Casimir bounds for spins 2 on a square pyramid

All 5 sites have spin s = 2. H = Σ J Sᵢ·Sⱼ over 8 bonds:
J = 2 on 1–5, 2–5, 3–5, 4–5
J = 1 on 1–2, 1–4, 2–3, 3–4
Bound E₀, the lowest of its 3125 energies, by splitting H into solvable pieces.

Bounds are rounded outwards (lower ones down, upper ones up). Gaps come from the printed bounds.

If H is a sum of pieces, E₀ is at least the sum of their lowest eigenvalues. S(A) sums the spins on the sites A, so S(A)² = Σ s(s+1) + 2Σ Sᵢ·Sⱼ. Two such spins of sizes a and b, coupled to c (written a ⊗ b → c), have S(A)·S(B) = [c(c+1) − a(a+1) − b(b+1)]/2. Images are under the 8 symmetries generated by (2 4) and (1 2)(3 4).

Minimizing each bond, E₀ ≥ −4×2×(2 + 1) − 4×2×2×(2 + 1) = −72. That would need S₅·S(1,2,3,4) = −4×6 = −24, below its minimum −18.

A star is a site with some of its neighbours. A linear program shares the couplings among stars:
  1.5 S₅·S(1,2,3,4) ≥ −1.5×2×(8 + 1) = −27
  0.5 S₁·S(2,4,5) ≥ −0.5×2×(6 + 1) = −7; likewise S₂·S(1,3,5), S₃·S(2,4,5) and S₄·S(1,3,5)
Pairs in several pieces get their full J: 2×0.5 = 1 on 1–2; 1.5 + 0.5 = 2 on 1–5 (and pairs equivalent by symmetry). So E₀ ≥ −27 − 4×7 = −55. No weights do better: ⟨Sᵢ·Sⱼ⟩ = −4.75 on 1–2, 1–4, 2–3, 3–4; −4.5 on 1–5, 2–5, 3–5, 4–5 obeys all such inequalities at this energy. But it makes S(1,2,5)² = 18 + 2×(−4.75 − 2×4.5) = −9.5, below its minimum 0.

Adding triangles:
  0.5 S(1,2,5)² ≥ 0; likewise S(1,4,5)², S(2,3,5)² and S(3,4,5)²
Pairs in several pieces get their full J: 2×1 = 2 on 1–5 (and pairs equivalent by symmetry). Subtract the squares' s(s+1) terms, 6×6 = 36. So E₀ ≥ −36. Bicliques such as S(1,3)·S(2,4,5) gain nothing.

S(A)², S(B)² and S(A)·S(B) commute, so mixed pieces are solvable too, bonded or not:
  2 S₅·S(1,2,3,4) + 0.5 S(1,2,3,4)² is least at 2 ⊗ 4 → 2: 2×(−10) + 0.5×20 = −10
  −S₁·S₃ ≥ −2×2 = −4; likewise S₂·S₄
Pairs in several pieces get their full J: 1 − 1 = 0 on 1–3 (and pairs equivalent by symmetry). Subtract the squares' s(s+1) terms, 2×6 = 12. So E₀ ≥ −10 − 2×4 − 12 = −30.

Any state's mean energy bounds E₀ from above. A collinear state with 2, 4 down frustrates 1–5, 3–5 and gives −2×8 − 4×4 + 2×8 = −16. In a coupled state Sᵢ acts as gᵢS(A) (projection theorem), with g = 1 at first. Joining A to B adds the energy K times the product S(A)·S(B), where K = Σ J gᵢgⱼ over the bonds between them:
  Align S(1,3) to 4: g = 1/2.
  Align S(2,4) to 4: g = 1/2.
  S(1,3) with S(2,4), 4 ⊗ 4 → 3: product (12 − 20 − 20)/2 = −14, K = 4×1×(1/2)×(1/2) = 1, energy −14; g scales by 1/2 and 1/2.
  S(1,2,3,4) with S₅, 3 ⊗ 2 → 1: product (2 − 12 − 6)/2 = −8, K = 4×2×(1/4) = 2, energy −16.
So E₀ ≤ −14 − 16 = −30, with S = 1.

method | certified E₀ | relative gap to −30.000
8 bonds | ≥ −72.000 | 140%
+ 27 stars | ≥ −55.000 | 83%
+ 4 triangles | ≥ −36.000 | 20%
+ 7 bicliques | ≥ −36.000 | 20%
3 pieces as above | ≥ −30.000 | 0
SDP, ⟨O†O⟩ ≥ 0 for O linear in the spins (3 moments, <0.1 s) | ≥ −36.001 | 20%
SDP, O quadratic (16 moments, <0.1 s) | ≥ −30.126 | 0.42%
collinear | ≤ −16.000 | 47%
coupled | ≤ −30.000 | 0

The bounds meet: E₀ = −30 exactly, and the coupled state minimizes every piece of the last split at once.